Bounds on the spread of a π₁ hole in 1,4-dihydropyrazine

1,4-Dihydropyrazine, C₄H₆N₂, is the planar ring NH–CH–CH–NH–CH–CH, numbered 1 to 6 in that order. The ring atoms lie on a circle in the yz plane, with z pointing from its centre to N1 and numbers increasing from +z towards +y, and outside bonds are radial. Its bonds, and their symmetric copies, are N1–C2 = 1.41, C2–C3 = 1.35, N–H = 1.01 and C–H = 1.09 Å. Ĥ is the Coulomb Hamiltonian of 8 π electrons (36 more are frozen) in 6 orbitals: π₁² π₂² π₃² π₄² of Hartree–Fock (RHF) in cc-pVDZ, and the 2 virtual π combinations closest to the STO-3G space. Its rounded integrals define a finite-basis problem, not the continuum one. Energies are in eV, with totals counted from E(RHF) = −263.808 Eh. The Fock levels are π₁ −14.98 (25% each on N1 and N4), π₂ −12.40 (42% each on N1 and N4), π₃ −9.85, π₄ −5.67 (25% each on N1 and N4), π₅ 7.53 and π₆ 10.61. Percentages are uncertified weights of orbitals on atoms and, below, of vectors in excitations i → a of the RHF determinant (only the largest are listed).

ψ is the lowest of 33 ¹Ag states (in D₂h). An electron is suddenly removed from π₁. Bound the probability F(t) that the ion is left less than t above ψ, from k Lanczos steps on the normalized hole state. Their diagonal and off-diagonal elements a_k and b_k are fixed by its first 2k energy moments (ψ comes from an untimed, verified diagonalization). Bounds are rounded outwards. Widths are taken from the printed bounds; other table entries, intermediate steps and diagnostics use unrounded values.

The π₁ spin orbital has occupation 0.9922, and its hole spreads over 54 ²B₃u states with mean a₁ = 15.112, against Koopmans' 14.98. The variance, b₁² = 3.172², is 61% π₂ π₄ → π₆, 27% π₂ π₃ → π₅ and 4.8% π₁ π₂ → π₆. By Cantelli, F(11) ≤ 3.172²/(3.172² + 4.112²) ≈ 0.374 and F(23) ≥ 7.888²/(3.172² + 7.888²) ≈ 0.860.

With a₂ = 25.849 and b₂ = 8.601, the orthonormal polynomials at t = 17 are p₁ = 1.888/3.172 = 0.5952 and p₂ = (−8.849×0.5952 − 3.172)/8.601 = −0.9812. So a line at 17 can hold at most 1/(1 + 0.5952² + 0.9812²) ≈ 0.432. It does so when the Lanczos matrix is extended to 3×3 with the diagonal element 17 − 8.601×0.5952/(−0.9812) ≈ 22.2, which gives the rounded weights 0.5496 at 13, 0.4317 at 17 and 0.0187 at 33.2. By the Chebyshev–Markov–Stieltjes inequalities, its weight below t, without and with that line, encloses the true one: F(17) is in [0.549, 0.982]. No gap is needed.

The chain goes on with (a, b) = (31.4, 12.4), (31.0, 19.4), …, and 27 steps take 2 ms. The table bounds F(t), and its last row the most that any cell of a fine partition of the energy axis can hold:
t | k = 1 | k = 2 | k = 4 | k = 8 | k = 16 | k = 27
11 | [0, 0.374] | [0, 0.162] | [0, 0.084] | [0.002, 0.006] | [0.002, 0.003] | [0.002, 0.003]
13 | [0, 0.693] | [0, 0.546] | [0, 0.487] | [0.002, 0.053] | [0.002, 0.003] | [0.002, 0.003]
14 | [0, 0.891] | [0, 0.881] | [0.002, 0.862] | [0.015, 0.848] | [0.833, 0.835] | [0.834, 0.835]
15 | [0, 0.999] | [0.064, 0.969] | [0.191, 0.938] | [0.748, 0.856] | [0.834, 0.835] | [0.834, 0.835]
16 | [0.072, 1] | [0.333, 0.977] | [0.456, 0.957] | [0.806, 0.863] | [0.834, 0.835] | [0.834, 0.835]
17 | [0.261, 1] | [0.549, 0.982] | [0.617, 0.969] | [0.821, 0.876] | [0.834, 0.835] | [0.834, 0.835]
19 | [0.600, 1] | [0.755, 0.989] | [0.776, 0.983] | [0.834, 0.944] | [0.869, 0.938] | [0.934, 0.935]
23 | [0.860, 1] | [0.881, 0.999] | [0.901, 0.995] | [0.937, 0.989] | [0.946, 0.984] | [0.970, 0.972]
any one line | ≤ 1 | ≤ 0.96 | ≤ 0.89 | ≤ 0.85 | ≤ 0.84 | ≤ 0.84

Diagonalization (uncertified) finds the main lines 0.83 at 13.94 (78% π₁ hole), 0.10 at 18.90 (38% π₂ π₃ → π₅), 0.032 at 22.41 (62% π₂ π₄ → π₆) and 0.011 at 23.51 (41% π₂ π₃ → π₅). By k = 27, at least 16% of the π₁ hole is provably outside its strongest line.

For each hole, the same bounds on F at a window's two ends bound the weight in it:
hole | occupation | a₁ | b₁ | k | heaviest Ritz line | window | weight in it
π₁ | 0.992 | 15.11 | 3.17 | 27 | 0.831 at 13.94 | 12 to 16 | [0.831, 0.832]
π₂ | 0.999 | 12.38 | 3.77 | 27 | 0.856 at 11.34 | 9 to 13 | [0.918, 0.919]
π₃ | 0.968 | 10.49 | 2.09 | 25 | 0.941 at 9.99 | 8 to 12 | [0.940, 0.941]
π₄ | 0.972 | 6.15 | 2.87 | 27 | 0.978 at 5.76 | 4 to 8 | [0.978, 0.979]